Weighted cluster bounds for the two-orbital Hubbard model on the square lattice with diagonal bonds at n = 13/6

Spin-½ electrons move on an infinite two-dimensional lattice. Each site i also has a second orbital, labelled i′. The bond vectors, in the lattice basis, are of two types:
  α (sides): (1,0), (0,1), with t = 1, t′ = 1
  β (diagonals): (1,1), (1,−1), with t = −0.3, t′ = −0.3
Each site has eight bonds.

  H = Σ_bonds [−t T_ij − t′ T_i′j′] + Σ_sites [U d_i + U₂ d_i′ + ε′ n_i′ + U′ n_i n_i′],

with T_ij = Σ_σ (c†_iσ c_jσ + h.c.), n_i = n_i↑ + n_i↓ and d_i = n_i↑ n_i↓. Here U = 4, U₂ = 4, ε′ = 1 and U′ = 4. There are n = 13/6 electrons per site, and e is the ground-state energy per site. How well do clusters of 2 to 4 sites bound e from below?

Bounds are rounded outwards (lower ones down, upper ones up), and levels are rounded down unless marked “about”. Unless stated otherwise, gaps and percentages come from the printed numbers.

Single bonds. Sharing each site's terms equally among its bonds writes H − μ Σ (n_i + n_i′), with μ = 9, as a sum of two-site operators h.
  α, 2 per cell: h = −(T_12 + T_1′2′) + 0.5(d_1 + d_1′ + d_2 + d_2′) + 0.5(n_1 n_1′ + n_2 n_2′) − (n_1′ + n_2′) − 1.125(n_1 + n_2). With N = 0 to 8 electrons the lowest levels are 0, −2.125, −2 − 0.25√65 ≥ −4.0156, −3.25 − 0.5√21 ≥ −5.5413, −6.8246, −3.875 − 0.5√21 ≥ −6.1663, −3.25 − 0.25√65 ≥ −5.2656, −4 and −2.5.
  β, 2 per cell: h = 0.3(T_12 + T_1′2′) + 0.5(d_1 + d_1′ + d_2 + d_2′) + 0.5(n_1 n_1′ + n_2 n_2′) − (n_1′ + n_2′) − 1.125(n_1 + n_2). The levels are 0, −1.425, −2.65, −2.55 − 0.1√91 ≥ −3.5040, −4.1188, −3.175 − 0.1√91 ≥ −4.1290, −3.9, −3.3 and −2.5.
A cell has ⟨Σ (n_i + n_i′)⟩ = 13/6, so e ≥ 2 × (−6.8246) + 2 × (−4.129) + 9 × 13/6 = −2.4072.

Upper bounds come from trial states. Uncorrelated sites, filled at random so as to minimize just the on-site terms, have energy 5.5. A Hartree–Fock state (local spins up to 0.07 per orbital, a net spin of 0.07 per site) gives e ≤ 4.3875. Separate strips holding 5/8 of the bonds, in matrix-product states of bond dimension 120, give e ≤ 4.4282. A gap is the distance from a lower bound to 4.3875, relative to the energy 5.5 − 4.3875 = 1.1125 gained over the uncorrelated sites.

Anderson's clusters. Averaging a ground state over the lattice's symmetries keeps its energy and gives equivalent terms equal means. So if a cluster operator h has the same total coefficient, for each type of term, as one cell of H − μ Σ (n_i + n_i′), then e − (13/6)μ = ⟨h⟩, which is at least the lowest level λ of h over all sectors of particle number and Sᶻ. Each bound has its own best μ, and a cluster's means refer to a mixture of the lowest states of h with the right density. The table gives the lower bound on e when each total is shared equally, and when the shares are optimized. Sites are named by position, so 10 is the site at (1,0).
row | sites | shape | bonds | largest sector | equal weights | optimized | gap | seconds
(a) | 00 01 10 | triangle | 2α 1β | 400 | 1.2191 | 1.4370 | 265% | 0.3
(b) | 00 01 10 11 | complete graph | 4α 2β | 4900 | 2.7623 | 2.7623 | 146% | 1

Number the sites as listed, from 1. Row (a) has bonds α 12 13, β 23. In its certificate, at μ = 5.25, h is the sum over rows of the coefficient times the average of the operators.
operators | equal share | mean at equal shares (uncertified) | optimized coefficient, rounded
d_i, total 4:
  d_1 | 1/3 | 0.27 | 2.19
  d_2, d_3 | 2/3 | 0.51 | 1.81
d_i′, total 4:
  d_1′ | 1/3 | 0.33 | 2.65
  d_2′, d_3′ | 2/3 | 0.06 | 1.35
n_i n_i′, total 4:
  n_1 n_1′ | 1/3 | 1.17 | 2.53
  n_2 n_2′, n_3 n_3′ | 2/3 | 0.86 | 1.47
n_i′, total −4.25:
  n_1′ | 1/3 | 1.18 | −3.01
  n_2′, n_3′ | 2/3 | 0.66 | −1.24
n_i, total −5.25:
  n_1 | 1/3 | 1.09 | −3.6
  n_2, n_3 | 2/3 | 1.46 | −1.65
The terms that leave no choice add −2(T_12 + T_13)/2 − 2(T_1′2′ + T_1′3′)/2 + 0.6 T_23 + 0.6 T_2′3′.
With 0, 1, 2, … electrons the lowest levels are about 0.00, −4.11, −6.74, −8.07, −9.03, −9.69, −9.939, −9.937, −9.63, −7.09, −4.21, −0.33, 5.00. The proved minimum gives e ≥ −9.9388 + 5.25 × 13/6 = 1.4362. A separate certificate, not shown, has less rounded coefficients, and its own minimum over all particle numbers gives 1.4370. Equal weights let ⟨n_1′⟩ exceed ⟨n_2′⟩ by 0.52, and the optimum brings both to about 0.89.

Reweighting (a) gains 0.2179, or 6.9% of its gap at equal weights. By the unrounded bounds of separate runs, reweighting only n_i′ with n_i gives 80% of that gain, only d_i with d_i′ gives 69% and only n_i n_i′ gives 21%. Reweighting all but n_i′ with n_i gives 85%, all but d_i with d_i′ gives 83% and all but n_i n_i′ gives 81%.

The gap 2.9505 of (a) splits among the terms of H by the difference of their uncertified means:
term | coefficient per site | mean in the bound | in the best trial state | part of the gap
T_ij on α bonds | −2 | 1.2916 | 0.6239 | 1.3354
T_i′j′ on α bonds | −2 | 1.2717 | 0.6608 | 1.2218
T_ij on β bonds | 0.6 | −1.0844 | −0.2973 | 0.4723
T_i′j′ on β bonds | 0.6 | 0.2266 | 0.0759 | −0.0904
d_i | 4 | 0.3875 | 0.4996 | 0.4484
d_i′ | 4 | 0.1652 | 0.1366 | −0.1144
n_i n_i′ | 4 | 0.9949 | 0.9480 | −0.1876
n_i′ | 1 | 0.8877 | 0.7529 | −0.1348
These approximate parts add up to 2.9507.

Result: 2.7623 ≤ e ≤ 4.3875, a gap of 146%. The lower bound comes from row (b), by a separate certificate that is not shown.